Free energy of a spin-1/2 Heisenberg cluster of seven sites

Quantum spins a, b, c, d, e, f, g of size 1/2 have H = ΣJ S·S′ = a·e + b·e + c·e + d·e + e·f + 2 (a·g + b·d + c·d + f·g). With ħ and Boltzmann's constant 1, bound F = −T ln Z at T = 2.

Bounds are rounded outwards (lower ones down, upper ones up), and the gaps between them come from the printed numbers.

There are 2⁷ = 128 states. With X = S(S + 1) = 3/4, the means mₙ of Hⁿ over them are m₁ = 0, m₂ = ΣJ²XX′/3 = (5×(3/4)² + 4×4×(3/4)²)/3 = 63/16 and, with two triangles, bde and cde, m₃ = (2/3)ΣΠ(JX) − ΣJ³XX′/6 = (2/3)(2×27/32) − (333/16)/6 = −75/32. Exact integer traces give the next ones as 10101/256, −18315/256, 2430963/4096, −15352953/8192.

Adding angular momenta, e·(a + b + c + d + f) ≥ −7/4, 2 g·(a + f) ≥ −2 and 2 d·(b + c) ≥ −2, so H ≥ −23/4. Parallel spins give the ceiling 13/4.

Z/128 is the mean over the spectrum of φ(x) = exp(−(1/2)x), whose derivatives alternate in sign. A Gauss, Radau or Lobatto rule replaces the spectrum by a few weighted nodes with the same first K moments. It fixes none, one or both of those two ends as nodes, and the others are the roots of an orthogonal polynomial. By Hermite's remainder it overestimates Z if it has a node at −23/4, and otherwise underestimates it.
K = 2: Radau gives (63/592) φ(−23/4) + (529/592) φ(63/92) ≈ 1.886 + 0.635, so F ≥ −11.554.
   Radau gives (169/232) φ(−63/52) + (63/232) φ(13/4) ≈ 1.3350 + 0.0535, so F ≤ −10.360.
K = 3: Lobatto gives 0.048437 φ(−23/4) + 0.7487 φ(−30/59) + 0.20284 φ(13/4) ≈ 0.859 + 0.965 + 0.040, so F ≥ −10.950.
   Gauss, from the roots of 336x² + 200x − 1323, gives 0.425837 φ(−2.30413) + 0.574163 φ(1.70889) ≈ 1.348 + 0.244, so F ≤ −10.634.
K = 4: Radau, from the roots of 34544x² − 23712x − 105699, gives 0.02585 φ(−23/4) + 0.53916 φ(−1.4394) + 0.4350 φ(2.126) ≈ 0.4582 + 1.1073 + 0.1503, so F ≥ −10.784.
   Radau, from the roots of 11504x² + 31872x − 14979, gives 0.22826 φ(−3.1800) + 0.62745 φ(0.40946) + 0.1443 φ(13/4) ≈ 1.1193 + 0.5113 + 0.0284, so F ≤ −10.716.
K = 5: Lobatto, from the roots of 728432x² + 1018360x − 1456827, gives 0.015134 φ(−23/4) + 0.33779 φ(−2.2765) + 0.52583 φ(0.8785) + 0.12125 φ(13/4) ≈ 0.2683 + 1.0543 + 0.3389 + 0.0239, so F ≥ −10.749.
   Gauss, from the roots of 80848x³ + 139160x² − 727331x − 358455, gives 0.131757 φ(−3.78746) + 0.567132 φ(−0.462868) + 0.301111 φ(2.52907) ≈ 0.875 + 0.715 + 0.085, so F ≤ −10.735.
K = 6: Radau, from the roots of x³ + 0.05302x² − 7.851x + 0.6708, gives 0.01027 φ(−23/4) + 0.2212 φ(−2.870) + 0.5310 φ(0.08557) + 0.2375 φ(2.731) ≈ 0.182 + 0.929 + 0.509 + 0.061, so F ≥ −10.743.
   Radau, from the roots of x³ + 4.255x² − 1.977x − 7.733, gives 0.074420 φ(−4.296) + 0.42289 φ(−1.321) + 0.40014 φ(1.3624) + 0.10255 φ(13/4) ≈ 0.638 + 0.819 + 0.202 + 0.020, so F ≤ −10.740.

Twenty traces took <0.01 s. Gaps are relative to −T ln 128 − F, which is 1.04 at the last row's midpoint.
K | F ≥ | F ≤ | gap
6 | −10.7424 | −10.7404 | 0.19%
7 | −10.74139 | −10.74111 | 0.027%
8 | −10.741266 | −10.741231 | 0.0034%
9 | −10.7412450 | −10.7412414 | 0.00035%
10 | −10.74124310 | −10.74124274 | 3.5×10⁻⁵%
For the lower bound at K = 6, the bond-by-bond floor −39/4 gives −10.7466, and the floor −5.20 from a certified diagonalization gives −10.7419.

The susceptibility has χT = tr M²e^(−H/T)/Z, with M = ΣSᶻ. The same rules bound that trace, on the spectrum weighted by M², and it is divided by the opposite bound on Z. The mean of M² over all states is ΣX/3 = 7/4, that of M²H is (2/9)ΣJXX′ = 13/8, and higher powers of H give 477/64, 809/64, 66299/1024, 212063/2048. With K = 12:
T | F ≥ | F ≤ | χT ≥ | χT ≤
8 | −39.068 | −39.067 | 1.552 | 1.553
4 | −19.920 | −19.919 | 1.367 | 1.368
2 | −10.742 | −10.741 | 1.049 | 1.050
1 | −6.846 | −6.845 | 0.631 | 0.632
1/2 | −5.646 | −5.644 | 0.328 | 0.332